The Jordan–Wigner solution of a cluster–Ising model in a field on an open chain of four sites

Each site has a spin ½ with Pauli matrices X, Y, Z, and a string is a product of these. Enclose the lowest eigenvalue E₀ of
  (a) H = −2X₁Z₂X₃ − 2X₂Z₃X₄ − X₁X₂ − X₂X₃ − X₃X₄ − 3Z₁ − 2Z₂ − 2Z₃ − 3Z₄
  (b) H = −X₁Z₂X₃ − X₂Z₃X₄ + 2X₁X₂ + 2X₂X₃ + 2X₃X₄ − 3Z₁ − 3Z₂ − 3Z₃ − 3Z₄
  (c) H = −2X₁Z₂X₃ − 2X₂Z₃X₄ − 3X₁X₂ − 3X₂X₃ − 3X₃X₄ − Z₁ − Z₂ − Z₃ − Z₄
  (d) H = −2X₁Z₂X₃ − 2X₂Z₃X₄ + X₁X₂ + X₂X₃ + X₃X₄ − 3Z₁ − 3Z₂ − 3Z₃ − 3Z₄

Bounds, including intermediate ones, are rounded outwards (lower ones down, upper ones up). Percentages come from the rounded numbers as printed.

(a) Let aⱼ = Z₁⋯Zⱼ₋₁Xⱼ and bⱼ = Z₁⋯Zⱼ₋₁Yⱼ, which all anticommute and square to 1. Then X₁Z₂X₃ = ia₃b₁, X₂Z₃X₄ = ia₄b₂, X₁X₂ = ia₂b₁, X₂X₃ = ia₃b₂, X₃X₄ = ia₄b₃, Z₁ = −ia₁b₁, Z₂ = −ia₂b₂, Z₃ = −ia₃b₃, Z₄ = −ia₄b₄. So H = Σ Mⱼₖ iaⱼbₖ. Rotating the a's and the b's separately makes M diagonal, so the levels are Σ ±ε over its singular values ε.

Here M = [[3, 0, 0, 0], [−1, 2, 0, 0], [−2, −1, 2, 0], [0, −2, −1, 3]] and MMᵀ = [[9, −3, −6, 0], [−3, 5, 0, −4], [−6, 0, 9, 0], [0, −4, 0, 14]], with characteristic polynomial x⁴ − 37x³ + 432x² − 1620x + 1296. Its roots x = ε² give
  1.04 < ε < 1.05, where it goes from about 3.7 to −13
  2.23 < ε < 2.24, where it goes from about −15 to 3.5
  3.83 < ε < 3.84, where it goes from about 2.7 to −12
  4.02 < ε < 4.03, where it goes from about −15 to 5.0
The lowest level is at least −1.05 − 2.24 − 3.84 − 4.03 = −11.16 and at most −11.120.

So −11.160 ≤ E₀ ≤ −11.120, and the gap 2ε to the next level is at least 2.08. The term-by-term bound, −17, is 52% deeper than this lower bound.

(b) Here M = [[3, 0, 0, 0], [2, 3, 0, 0], [−1, 2, 3, 0], [0, −1, 2, 3]] and MMᵀ = [[9, 6, −3, 0], [6, 13, 4, −3], [−3, 4, 14, 4], [0, −3, 4, 14]], with characteristic polynomial x⁴ − 50x³ + 843x² − 5170x + 6561. Its roots x = ε² give
  1.29 < ε < 1.3, where it goes from about 69 to −1.8
  3.37 < ε < 3.38, where it goes from about −29 to 3.4
  4.25 < ε < 4.26, where it goes from about 3.5 to −2.9
  4.33 < ε < 4.34, where it goes from about −3.0 to 4.5
The lowest level is at least −1.3 − 3.38 − 4.26 − 4.34 = −13.28 and at most −13.240.

So −13.280 ≤ E₀ ≤ −13.240, and the gap 2ε to the next level is at least 2.58. The term-by-term bound, −20, is 51% deeper than this lower bound.

(c) Here M = [[1, 0, 0, 0], [−3, 1, 0, 0], [−2, −3, 1, 0], [0, −2, −3, 1]] and MMᵀ = [[1, −3, −2, 0], [−3, 10, 3, −2], [−2, 3, 14, 3], [0, −2, 3, 14]], with characteristic polynomial x⁴ − 39x³ + 479x² − 1794x + 1. Its roots x = ε² give
  0.02 < ε < 0.03, where it goes from about 0.28 to −0.61
  2.66 < ε < 2.67, where it goes from about −21 to 8.2
  3.81 < ε < 3.82, where it goes from about 1.5 to −22
  4.16 < ε < 4.17, where it goes from about −29 to 12
The lowest level is at least −0.03 − 2.67 − 3.82 − 4.17 = −10.69 and at most −10.650.

So −10.690 ≤ E₀ ≤ −10.650, and the gap 2ε to the next level is at least 0.04. The term-by-term bound, −17, is 59% deeper than this lower bound.

(d) Here M = [[3, 0, 0, 0], [1, 3, 0, 0], [−2, 1, 3, 0], [0, −2, 1, 3]] and MMᵀ = [[9, 3, −6, 0], [3, 10, 1, −6], [−6, 1, 14, 1], [0, −6, 1, 14]], with characteristic polynomial x⁴ − 47x³ + 735x² − 4210x + 6561. Its roots x = ε² give
  1.56 < ε < 1.57, where it goes from about 26 to −18
  2.84 < ε < 2.85, where it goes from about −9.4 to 23
  4.12 < ε < 4.13, where it goes from about 24 to −1.8
  4.4 < ε < 4.41, where it goes from about −24 to 15
The lowest level is at least −1.57 − 2.85 − 4.13 − 4.41 = −12.96 and at most −12.920.

So −12.960 ≤ E₀ ≤ −12.920, and the gap 2ε to the next level is at least 3.12. The term-by-term bound, −19, is 47% deeper than this lower bound.